Ising model on the close-packed bilayer, with J₁, J₁′, J₂, J₃ and J₅

The infinite close-packed bilayer consists of the integer points (x, y, z) with z = 0 or 1 and x − y ≡ z mod 3, with metric R² = x² + xy + y² + 2z². Each site has a spin σ = ±1, and H = Σ J σᵢσⱼ, counting each pair once, with couplings labelled by symmetry class.

class | R² | example | pairs per site
1 | 3 | (0,0,0) to (1,1,0), Δz = 0 | 3
1′ | 3 | (0,0,0) to (1,0,1), Δz = ±1 | 3/2
2 | 6 | (0,0,0) to (0,2,1) | 3/2
3 | 9 | (0,0,0) to (3,0,0), Δz = 0 | 3
5 | 15 | (0,0,0) to (1,3,1) | 3

Bound the ground-state energy per site, E₀, for (J₁, J₁′, J₂, J₃, J₅) = (3, −2, −1, −1, 1), (20, 19, 5, 1, −1), (6, 2, 2, −2, 1), (10, 6, 3, −1, 4) and (5, 4, 2, 1, 1).

With spatial averages C = ⟨σᵢσⱼ⟩, the energy per site is E = 3J₁C₁ + (3/2)J₁′C₁′ + (3/2)J₂C₂ + 3J₃C₃ + 3J₅C₅. An inequality that holds in every state of a small cluster can be averaged over all the cluster's symmetry images. That makes it a linear constraint on these moments in any configuration, periodic or not. Below, a, b, c, … are the values on a cluster's sites, in order, and brackets give the classes of their pairs. Each step adds a constraint that the last optimum violates, and minimizes E again. The steps were picked from a wider search, with the final certificate known.

For (3, −2, −1, −1, 1), E = 9C₁ − 3C₁′ − (3/2)C₂ − 3C₃ + 3C₅. Term by term, E ≥ −39/2 at the moments (C₁, C₁′, C₂, C₃, C₅) = (−1, 1, 1, 1, −1).
On the triangle a (0,0,0), b (3,0,0), c (0,−1,1) [ac in class 1′; ab in 3; bc in 5], ⟨(b+c−a)²⟩ = 3 − 2C₁′ − 2C₃ + 2C₅ ≥ 1, as the sum is odd, so L₁ = 1 − C₁′ − C₃ + C₅ ≥ 0. It was −2 at the last optimum; now linear programming gives E ≥ −27/2 at (−1, 1, 1, 1, 1).
On the equilateral triangle a (0,0,0), b (1,1,0), c (−1,2,0) [all pairs in class 1], (a+b+c)² ≥ 1 gives L₂ = 1 + 3C₁ ≥ 0. It was −2; now E ≥ −15/2 at (−1/3, 1, 1, 1, 1).
On (0,0,0), (1,1,0), (0,2,1) [ab in 1; bc in 1′; ac in 2], (a+b−c)² ≥ 1 gives L₃ = 1 + C₁ − C₁′ − C₂ ≥ 0. It was −4/3, but (−1/3, −1/3, 1, 1, −1/3) still reaches −15/2.
On (0,0,0), (3,0,0), (1,0,1) [ac in 1′; bc in 2; ab in 3], (a−b+c)² ≥ 1 gives L₄ = 1 + C₁′ − C₂ − C₃ ≥ 0. It was −4/3; now E ≥ −43/6 at (−1/3, −1/9, 7/9, 1/9, −1).
On (2,−1,0), (0,0,0), (1,3,1) [ab in 1; ac, bc in 5], (a+b+c)² ≥ 1 gives L₅ = 1 + C₁ + 2C₅ ≥ 0. It was −4/3; now E ≥ −41/6 at (−1/3, 1/9, 5/9, 5/9, −1/3).
On a (0,0,0), b (1,1,0), c (−1,2,0), d (1,0,1), e (0,2,1) [ab, ac, bc, de in 1; ad, bd, be, ce in 1′; ae, cd in 2], ⟨(a+b+c−d−e)²⟩ = 5 + 8C₁ − 8C₁′ − 4C₂ ≥ 1, so L₆ = 1 + 2C₁ − 2C₁′ − C₂ ≥ 0. It was −4/9; now E ≥ −13/2 at (−1/3, 0, 1/3, 2/3, −1/3).
The certificate is E + 13/2 = (9/4)L₁ + (19/8)L₂ + (3/4)L₄ + (3/8)L₅ + (3/4)L₆, in which no term is negative. From above, a search of periodic cells suggests σ = −1 only where x + y ≡ 0, 1, 3, 6 mod 8 (16-site cell). Per cell 32 of 48, 12 of 24, 8 of 24, 8 of 48 and 32 of 48 pairs are antiparallel, which matches the optimum, so E₀ = −13/2.
Relative to the ordering energy (a uniformly random configuration’s energy minus this one’s), 13/2, the gap went 200%, 108%, 15%, 15%, 10%, 5.1%, 0, and dropping one constraint reopens it to 15% (L₁), 62% (L₂), 15% (L₄), 7.7% (L₅) or 5.1% (L₆). For general couplings the multipliers are (6J₂ − 3J₁′ − 18J₃)/8 on L₁, (16J₁ + 3J₁′ + 10J₂ − 14J₃ − 8J₅)/16 on L₂, (3J₁′ − 6J₂ − 6J₃)/8 on L₄, (3J₁′ − 6J₂ + 18J₃ + 24J₅)/16 on L₅ and (6J₃ − 3J₁′ − 6J₂)/8 on L₆. Varying J₂ alone, the proof holds for −4 ≤ J₂ ≤ 0. Below −4 the structure is beaten by σ = −1 only where x + y ≡ 0 mod 2 (4-site cell), with moments (−1/3, −1/3, 1, −1/3, −1/3). Above 0 it is beaten by σ = −1 only where 3x + z ≡ 0, 1, 7 mod 9 (6-site cell), with moments (−1/3, −1/9, −1/9, 1, −1/9).

For (20, 19, 5, 1, −1), E = 60C₁ + (57/2)C₁′ + (15/2)C₂ + 3C₃ − 3C₅. With L₁ to L₆, E ≥ −62 at (−1/3, −1, −1, −1, 1).
On (0,0,0), (1,1,0), (1,0,1) [ab in 1; ac, bc in 1′], (a+b+c)² ≥ 1 gives L₇ = 1 + C₁ + 2C₁′ ≥ 0. It was −4/3; now E ≥ −43 at (−1/3, −1/3, −1, −1, 1).
On the sites of L₃, (a+b+c)² ≥ 1 gives L₈ = 1 + C₁ + C₁′ + C₂ ≥ 0. It was −2/3; now E ≥ −38 at (−1/3, −1/3, −1/3, −1, 1).
On (0,0,0), (3,0,0), (0,3,0) [all pairs in class 3], (a+b+c)² ≥ 1 gives L₉ = 1 + 3C₃ ≥ 0. It was −2; now E ≥ −36 at (−1/3, −1/3, −1/3, −1/3, 1).
On the sites of L₅, (a+b−c)² ≥ 1 gives L₁₀ = 1 + C₁ − 2C₅ ≥ 0. It was −4/3; now E ≥ −34 at (−1/3, −1/3, −1/3, −1/3, 1/3).
On the sites of L₆, ⟨(a+b+c+d+e)²⟩ = 5 + 8C₁ + 8C₁′ + 4C₂ ≥ 1, so L₁₁ = 1 + 2C₁ + 2C₁′ + C₂ ≥ 0. It was −2/3; now E ≥ −29 at (−1/3, −1/3, 1/3, −1/3, 1/3).
On a (2,−1,0), b (0,0,0), c (3,0,0), d (1,1,0), e (1,0,1) [ab, ac, ad, bd, cd in 1; ae, be, de in 1′; ce in 2; bc in 3], ⟨(a+b+c+d+e)²⟩ = 5 + 10C₁ + 6C₁′ + 2C₂ + 2C₃ ≥ 1, so L₁₂ = 2 + 5C₁ + 3C₁′ + C₂ + C₃ ≥ 0. It was −2/3; now E ≥ −27 at (−1/3, −1/3, 1/3, 1/3, 1/3).
On a (2,−1,0), b (0,0,0), c (1,1,0), d (−2,0,1), e (1,0,1) [ab, ac, bc in 1; ae, be, ce in 1′; bd in 2; de in 3; ad, cd in 5], ⟨(a+b+c−d+e)²⟩ = 5 + 6C₁ + 6C₁′ − 2C₂ − 2C₃ − 4C₅ ≥ 1, so L₁₃ = 2 + 3C₁ + 3C₁′ − C₂ − C₃ − 2C₅ ≥ 0. It was −4/3; now E ≥ −25 at (−1/3, −1/3, 1/3, 1/3, −1/3).
The certificate is E + 25 = (31/4)L₂ + (3/4)L₇ + (9/2)L₁₁ + (9/2)L₁₂ + (3/2)L₁₃. Take σ = −1 only where y + 2z ≡ 0, 1 mod 4 (8-site cell). Per cell 16 of 24, 8 of 12, 4 of 12, 8 of 24 and 16 of 24 pairs are antiparallel, which matches the optimum, so E₀ = −25.
Relative to the ordering energy, 25, the gap went 148%, 72%, 52%, 44%, 36%, 16%, 8.0%, 0, and dropping one constraint reopens it to 15% (L₂), 12% (L₁₁), 12% (L₁₂) or 8.0% (L₁₃). Dropping just L₇ costs nothing. As C₁′ = −1/3 − (1/6)L₂ + (1/2)L₇, any configuration within ε of E₀ has −1/3 − (2/93)ε ≤ C₁′ ≤ −1/3 + (2/3)ε.

For (6, 2, 2, −2, 1), E = 18C₁ + 3C₁′ + 3C₂ − 6C₃ + 3C₅. With L₁ to L₁₃, E ≥ −13 at (−1/3, −1/9, −1/9, 1, −1/9).
The certificate is E + 13 = 3L₁ + 4L₂ + 3L₁₁ + 3(1 − C₃). Take σ = −1 only where 3x + z ≡ 0, 1, 7 mod 9 (6-site cell). Per cell 12 of 18, 5 of 9, 5 of 9, 0 of 18 and 10 of 18 pairs are antiparallel, which matches the optimum, so E₀ = −13.
Relative to the ordering energy, 13, dropping one constraint reopens the gap to 15% (L₁), 15% (L₂) or 15% (L₁₁). The simpler choice of σ = −1 only where x + y + z ≡ 0 mod 2 (4-site cell) has moments (−1/3, 1/3, −1, −1/3, 1/3), so the certificate's nonzero terms are L₁ = 4/3 and 1 − C₃ = 4/3, and it lies 3·(4/3) + 3·(4/3) = 8 above the lower bound.

For (10, 6, 3, −1, 4), E = 30C₁ + 9C₁′ + (9/2)C₂ − 3C₃ + 12C₅. With L₁ to L₁₃, E ≥ −18 at (−1/3, −1/6, 0, 5/6, −1/3).
On a (2,−1,0), b (0,0,0), c (3,0,0), d (1,1,0), e (0,−1,1), f (1,0,1), g (−1,1,1), k (0,2,1), add these lines, whose means follow the arrows:
  ab + ac + ad + bd + cd + ef + eg + fg → 8C₁
  af + be + bf + bg + df → 5C₁′
  ae + cf + dg → 3C₂
  bc − 2ek → −C₃
  3ce + cg → 4C₅
  ag + de − 2ck → 0, in a further class 3′, with R² = 9
Over 2⁸ states the least sum is −5, so L₁₄ = 5 + 8C₁ + 5C₁′ + 3C₂ − C₃ + 4C₅ ≥ 0. It was −2/3; now E ≥ −101/6 at (−1/3, −1/9, 1/9, 7/9, −1/3).
On a (2,−1,0), b (0,0,0), c (3,0,0), d (−1,2,0), e (2,2,0), f (0,3,0), g (3,−1,1), k (−1,1,1), l (1,3,1), add:
  2(ab + ac + bd + ce + df + ef) → 12C₁
  −2(ad + ae + bc + bf + cf + de) → −12C₃
  3(al + bl + ck + dg + ek + fg) → 18C₅
  3(gk + gl + kl) − 3(af + be + cd) → 0, in a further class 4, with R² = 12
Over 2⁹ states the least sum is −18, so L₁₅ = 3 + 2C₁ − 2C₃ + 3C₅ ≥ 0. It was −2/9; now E ≥ −67/4 at (−1/3, −1/6, 1/6, 2/3, −1/3).
The certificate is E + 67/4 = (73/16)L₂ + (9/16)L₄ + (33/16)L₅ + (27/16)L₁₄ + (3/8)L₁₅. Take σ = −1 only where 3x + 3y + z ≡ 0, 1, 4, 9, 10, 16, 18, 19 mod 24 (16-site cell). Per cell 32 of 48, 14 of 24, 10 of 24, 8 of 48 and 32 of 48 pairs are antiparallel, which matches the optimum, so E₀ = −67/4.
Relative to the ordering energy, 67/4, the gap went 7.5%, 0.50%, 0, and dropping one constraint reopens it to 10% (L₂), 0.64% (L₄), 16% (L₅), 4.5% (L₁₄) or 0.50% (L₁₅). For general couplings the multipliers are (16J₁ − 5J₁′ − 7J₂ + 4J₃ − 8J₅)/16 on L₂, (9J₁′ − 15J₂)/16 on L₄, (3J₁′ − 15J₂ + 36J₃ + 24J₅)/16 on L₅, (3J₁′ + 3J₂)/16 on L₁₄ and (3J₂ − 3J₁′ − 12J₃)/8 on L₁₅. Varying J₂ alone, the proof holds for 2 ≤ J₂ ≤ 18/5. Below 2 the structure is beaten by σ = −1 only where y + 2z ≡ 0, 1 mod 4 (8-site cell), with moments (−1/3, −1/3, 1/3, 1/3, −1/3).

For (5, 4, 2, 1, 1), E = 15C₁ + 6C₁′ + 3C₂ + 3C₃ + 3C₅. With L₁ to L₁₅, E ≥ −8 at (−1/3, 1/3, −1, −1/3, −1/3).
On (0,0,0), (1,1,0), (−2,0,1) [ab in 1; ac in 2; bc in 5], (a+b+c)² ≥ 1 gives L₁₆ = 1 + C₁ + C₂ + C₅ ≥ 0. It was −2/3; now E ≥ −22/3 at (−1/3, 1/9, −1/3, −1/3, −1/3).
On a (1,−2,0), b (−1,−1,0), c (2,−1,0), d (0,0,0), e (3,0,0), f (−2,1,0), g (1,1,0), k (−1,2,0), l (2,2,0), m (−3,3,0), o (0,3,0), p (−2,4,0), r (0,−1,1), s (1,0,1), t (−1,1,1), u (2,1,1), v (0,2,1), w (−2,3,1), add:
  4(dg + dk + gk + st + sv + tv) + 2(cd + cg + df + fk + go + ko + rs + rt + su + tw + uv + vw) + ac + ad + bd + bf + ce + eg + fm + gl + km + kp + lo + op → 60C₁
  3(ds + dt + gs + gv + kt + kv) + cs + dr + ft + gu + kw + ov → 24C₁′
  2(dv + gt + ks) + as + bt + es + lv + mt + pv → 12C₂
  ag + bk + ck + de + dm + do + fg + gp + kl + rv + sw + tu → 12C₃
  au + av + bv + bw + er + et + lt + lw + mr + ms + ps + pu → 12C₅
Over 2¹⁸ states the least sum is −24, so L₁₇ = 2 + 5C₁ + 2C₁′ + C₂ + C₃ + C₅ ≥ 0. It was −4/9; now E ≥ −6 at (−1/3, −1/3, 1/3, 1/3, −1/3).
The certificate is E + 6 = 3L₁₇. Take σ = −1 only where x + y ≡ 0 mod 2 (4-site cell). Per cell 8 of 12, 4 of 6, 0 of 6, 8 of 12 and 8 of 12 pairs are antiparallel, and the moments are (−1/3, −1/3, 1, −1/3, −1/3), so E₀ = −6.
Relative to the ordering energy, 6, the gap went 33%, 22%, 0, and dropping one constraint reopens it to 22% (L₁₇). The simpler choice of σ = −1 only where z ≡ 0 mod 2 (2-site cell) has moments (1, −1, −1, 1, −1), so the certificate's nonzero term is L₁₇ = 4, and it lies 3·4 = 12 above the lower bound.

The searches whose results were kept took 2 s.